Ground-state conditions on ⟨Z⟩ for the mixed-field Ising antiferromagnet on the star lattice, J = (1, 1), g = 2.5, h = 2

Spins 1/2 with Pauli matrices X, Y, Z sit on the infinite star lattice (3.12²). Its 2D cell has six sites (A1 to A6), and A6(0,−1) is A6 shifted by (0,−1) cells. Each cell's nine bonds form two symmetry classes:
class 1, J₁ = 1: A1–A2, A1–A3, A2–A3, A4–A5, A4–A6, A5–A6 (making triangles)
class 2, J₂ = 1: A1–A6(0,−1), A2–A4, A3–A5(−1,0) (making dimers)
H = Σ J ZᵢZⱼ − h Σ Xᵢ − g Σ Zᵢ counts each bond once, with g = 2.5 and h = 2. Bound m, the mean of ⟨Z⟩ over the sites, from both sides, for every periodic state that has the least energy per site, e.

Bounds and ranges are rounded outwards (lower ends down, upper ends up). Widths and percentages come from the printed numbers.

Let z₁, z₂ be the means of ⟨ZZ⟩ over each class, x that of ⟨X⟩ over the sites and m that of ⟨Z⟩ over the sites. Then e = z₁ + 0.5 z₂ − 2x − 2.5 m. A ground state is stationary, ⟨[H, O]⟩ = 0 for any local O. It is also stable, ⟨P†[H, P]⟩ ≥ 0, as no local operator P can lower its energy (Bratteli–Kishimoto–Robinson). Both conditions are linear in the state, so they survive averaging over symmetries.

Call A1 site 0 and its neighbours A2, A3, A6(0,−1) sites 1 to 3. Then
  [H, Z₀]/2i = 2Y₀
  [H, Y₀]/2i = 2.5 X₀ − 2Z₀ − X₀Z₁ − X₀Z₂ − X₀Z₃
For P = aZ₀ + ibY₀, stability reads a²(2x) + 2ab(2) + b²(2.5 m + 2x − 2z₁ − z₂) ≥ 0 for all real a and b. In particular a = ±b gives 4x + 2.5 m − 2z₁ − z₂ + 4 ≥ 0 and 4x + 2.5 m − 2z₁ − z₂ − 4 ≥ 0.
Stationarity of Y₀Z₁, with equivalent strings merged, is
  −x + 2.5 ⟨X₀Z₁⟩ + 2⟨Y₀Y₁⟩ − 2z₁ − ⟨X₀Z₁Z₂⟩ − ⟨X₀Z₁Z₃⟩ = 0.

Any state bounds e from above. These repeat a unit along the given cell vectors, perhaps with commuting or disjoint gates on top, so that interval arithmetic can evaluate them on the infinite lattice.
optimized unit | repeated by | e ≤
six unentangled spins | (1,0) (0,1) | −2.6090
six spins with 9 commuting gates exp(−iθSᶻSᶻ), one a bond, in local axes | (1,0) (0,1) | −2.6910
one 12-site cluster | (1,0) (1,−2) | −2.6813
one 12-site cluster joined by three 4-site gates | (1,0) (1,−2) | −2.6981

The matrix ⟨P†Q⟩ over any list of operators is positive semidefinite in every state. A ground state averaged over symmetries keeps its energy, so entries can be equated under translations and 12 point operations, and many vanish or coincide by spin symmetries and time reversal. Optimizing over the remaining entries, or moments, is a semidefinite program, whose dual certificate is verified in interval arithmetic. The list is centred on A1, with 1 included, and reach is the sum of an operator's sites' distances from the centre, in bonds. This positivity uses X, Y, Z to reach 3 (42); H's own bond strings to reach 5 (15); other Pauli strings on bonds to reach 4 (72); products of spins two steps apart to reach 2 (54). Stability uses X, Y, Z to reach 3 (42); bond strings to reach 2 (36). The equations come from those short products O of two listed operators whose commutator needs no new moment. Each row minimizes and maximizes m, and also e where no trial energy is assumed.
row | constraints | moments | equations | m | width, of the possible 2 | e | seconds for m
1 | positivity, and e at most the unentangled state's | 1165 | 0 | 0.253 to 0.602 | 17% | ≥ −2.6985 | 3
2 | positivity, and e at most the best trial state's | 1165 | 0 | 0.417 to 0.440 | 1.2% | ≥ −2.6985 | 3
3 | positivity and stationarity, with no trial state | 1165 | 93 | −0.935 to 0.460 | 70% | −2.6985 to 4.3594 | 2
4 | row 3, and stability for P on one site | 1165 | 93 | 0.409 to 0.432 | 1.2% | −2.6985 to −2.6089 | 3
5 | row 3, and stability for sums of one-site operators | 1252 | 119 | 0.426 to 0.430 | 0.20% | −2.6985 to −2.6881 | 3
6 | row 5, with bond strings in those sums | 1498 | 224 | 0.428 to 0.429 | 0.050% | −2.6985 to −2.6982 | 8
7 | row 6 without stationarity | 1498 | 0 | 0.428 to 0.430 | 0.10% | −2.6985 to −2.6981 | 6
8 | row 6, and e at most the best trial state's | 1498 | 224 | 0.428 to 0.429 | 0.050% | ≥ −2.6985 | 6
9 | row 8 with longer lists | 3564 | 427 | 0.428 to 0.429 | 0.050% | ≥ −2.6985 | 62

Row 9 takes X, Y, Z to reach 4 (66); H's own bond strings to reach 8 (27); products of spins two steps apart to reach 3 (72); three-spin products to reach 2 (81) for positivity and X, Y, Z to reach 4 (66) for stability. The trial energy alone (row 2) leaves a window of 0.023, stability and stationarity alone (row 6) leave 0.001, and together (row 8) they leave 0.001.

The rows' certificates aren't printed. Row 1 gives the best lower bound on e, and row 6 the best upper one. So −2.6985 ≤ e ≤ −2.6982. Diagonalizing 12 sites with periods (1,0) (1,−2) gives an uncertified −2.6991, which the lower bound rules out for the infinite lattice.
The result is 0.428 ≤ m ≤ 0.429, from row 6. The unentangled state has 0.474, which is ruled out, and the best trial state has 0.429. Row 8 also bounds other symmetry-averaged means:
mean | proved range
z₁ | 0.072 to 0.074
z₂ | 0.050 to 0.052
x | 0.862 to 0.863
ZZ on A1–A4 (2 steps apart) | 0.209 to 0.211
ZZ on A1–A5 (3 steps apart) | 0.173 to 0.183
ZZ on A1–A2(0,−1) (3 steps apart) | 0.173 to 0.181

At other fields, row 6 needs no trial state to give:
h | m | e | width of e's range, relative to its lower end
0.5 | 0.430 to 0.489 | −1.5205 to −1.4914 | 1.9%
1 | 0.481 to 0.488 | −1.8753 to −1.8725 | 0.15%
1.5 | 0.458 to 0.460 | −2.2756 to −2.2749 | 0.031%
2.5 | 0.399 to 0.400 | −3.1360 to −3.1359 | 0.0032%
3 | 0.373 to 0.374 | −3.5841 to −3.5839 | 0.0056%
4 | 0.328 to 0.329 | −4.5022 to −4.5020 | 0.0044%